A conformal image of the disc, of degree 7

The region is the image of |z| < 1 under f = z + z²/2 + z³/3 + z⁴/4 + z⁵/5 + z⁶/12 + z⁷/14. Bound the lowest eigenvalue λ of the continuum −∇² with a hard wall.

Bounds are rounded outwards (lower ones down, upper ones up). Gaps and percentages come from the printed bounds.

Here f′ = 1 + z + z² + z³ + z⁴ + z⁵/2 + z⁶/2. As (1 − z)f′ = 1 − z⁵/2 − z⁷/2 has a positive real part, f is close-to-convex and so one-to-one (Kaplan). Pulled back to the disc, with z = r exp(iθ), the problem is −∇²ψ = λ|f′|²ψ. The area is π(1 + 1/2 + 1/3 + 1/4 + 1/5 + 1/24 + 1/28) ≤ 2.36072π, so with j = 2.4048255…, Faber–Krahn gives λ ≥ j²/2.36072 ≥ 2.449. The trial state 1 − r² gives λ ≤ 1/(1/6 + 1/24 + 1/60 + 1/120 + 1/210 + 1/1344 + 1/2016) ≤ 4.179. The torsion function solves −∇²w₁ = |f′|² term by term:

source | term of w₁ | ∫source×w₁/π
1 | (1 − r²)/4 | 27/128
r² | (1 − r⁴)/16 | 0.075552
r⁴ | (1 − r⁶)/36 | 0.039539
r⁶ | (1 − r⁸)/64 | 0.024490
r⁸ | (1 − r¹⁰)/100 | 0.016715
r¹⁰/4 | (1 − r¹²)/576 | 0.003040
r¹²/4 | (1 − r¹⁴)/784 | 0.002313
2r × cos θ | (r − r³)/4 × cos θ | 235/2688
2r³ × cos θ | (r − r⁵)/12 × cos θ | 0.046048
2r⁵ × cos θ | (r − r⁷)/24 × cos θ | 0.028638
2r⁷ × cos θ | (r − r⁹)/40 × cos θ | 0.019600
r⁹ × cos θ | (r − r¹¹)/120 × cos θ | 0.007143
r¹¹/2 × cos θ | (r − r¹³)/336 × cos θ | 0.002722
2r² × cos 2θ | (r² − r⁴)/6 × cos 2θ | 1/32
2r⁴ × cos 2θ | (r² − r⁶)/16 × cos 2θ | 0.019407
2r⁶ × cos 2θ | (r² − r⁸)/30 × cos 2θ | 0.013267
r⁸ × cos 2θ | (r² − r¹⁰)/96 × cos 2θ | 0.004830
r¹⁰ × cos 2θ | (r² − r¹²)/140 × cos 2θ | 0.003678
2r³ × cos 3θ | (r³ − r⁵)/8 × cos 3θ | 5/384
2r⁵ × cos 3θ | (r³ − r⁷)/20 × cos 3θ | 0.008859
r⁷ × cos 3θ | (r³ − r⁹)/72 × cos 3θ | 0.003213
r⁹ × cos 3θ | (r³ − r¹¹)/112 × cos 3θ | 0.002439
2r⁴ × cos 4θ | (r⁴ − r⁶)/10 × cos 4θ | 13/2400
r⁶ × cos 4θ | (r⁴ − r⁸)/48 × cos 4θ | 0.001955
r⁸ × cos 4θ | (r⁴ − r¹⁰)/84 × cos 4θ | 0.001479
r⁵ × cos 5θ | (r⁵ − r⁷)/24 × cos 5θ | 1/1152
r⁷ × cos 5θ | (r⁵ − r⁹)/56 × cos 5θ | 0.000655
r⁶ × cos 6θ | (r⁶ − r⁸)/28 × cos 6θ | 1/3136

The last column adds up to m₁ ≤ 0.67482. The disc with the same torsional rigidity πm₁ has a lower level (Kohler-Jobin), so λ ≥ j²/√(8m₁) ≥ 2.4890. Iterate −∇²wₙ₊₁ = |f′|²wₙ exactly, with mₙ = ∫|f′|²wₙ/π and m₀ = area/π. Then wₙ has the energy m₂ₙ₋₁/m₂ₙ, an upper bound, and the variance m₂ₙ₋₂/m₂ₙ − (m₂ₙ₋₁/m₂ₙ)². From below, Payne–Rayner's (∫ψ)² ≥ (4π/λ)∫ψ² gives λ²ⁿ⁺¹ ≥ 4/m₂ₙ, and Temple can use λ₂ ≥ 4.89, twice Faber–Krahn's bound (Krahn–Szegő).

n | m₂ₙ₋₁ | m₂ₙ | variance | Payne–Rayner | Temple | upper | Temple's gap/upper | time so far
1 | 0.6748195 | 0.2592674 | 2.331 | 2.4894 | 1.583 | 2.603 | 39% | 6 ms
2 | 0.1028595 | 0.04102253 | 0.033 | 2.4992 | 2.493 | 2.5074 | 0.57% | 30 ms
3 | 0.01637635 | 0.006538694 | 0.00114 | 2.5008 | 2.50405 | 2.50453 | 0.019% | 0.1 s

The best mixtures of the first two, three and four iterates put λ in [2.4982, 2.5049], [2.504403, 2.504422] and [2.504420, 2.504421]. Against the last upper bound, Faber–Krahn is 2.2% too low, and Kohler-Jobin 0.62%.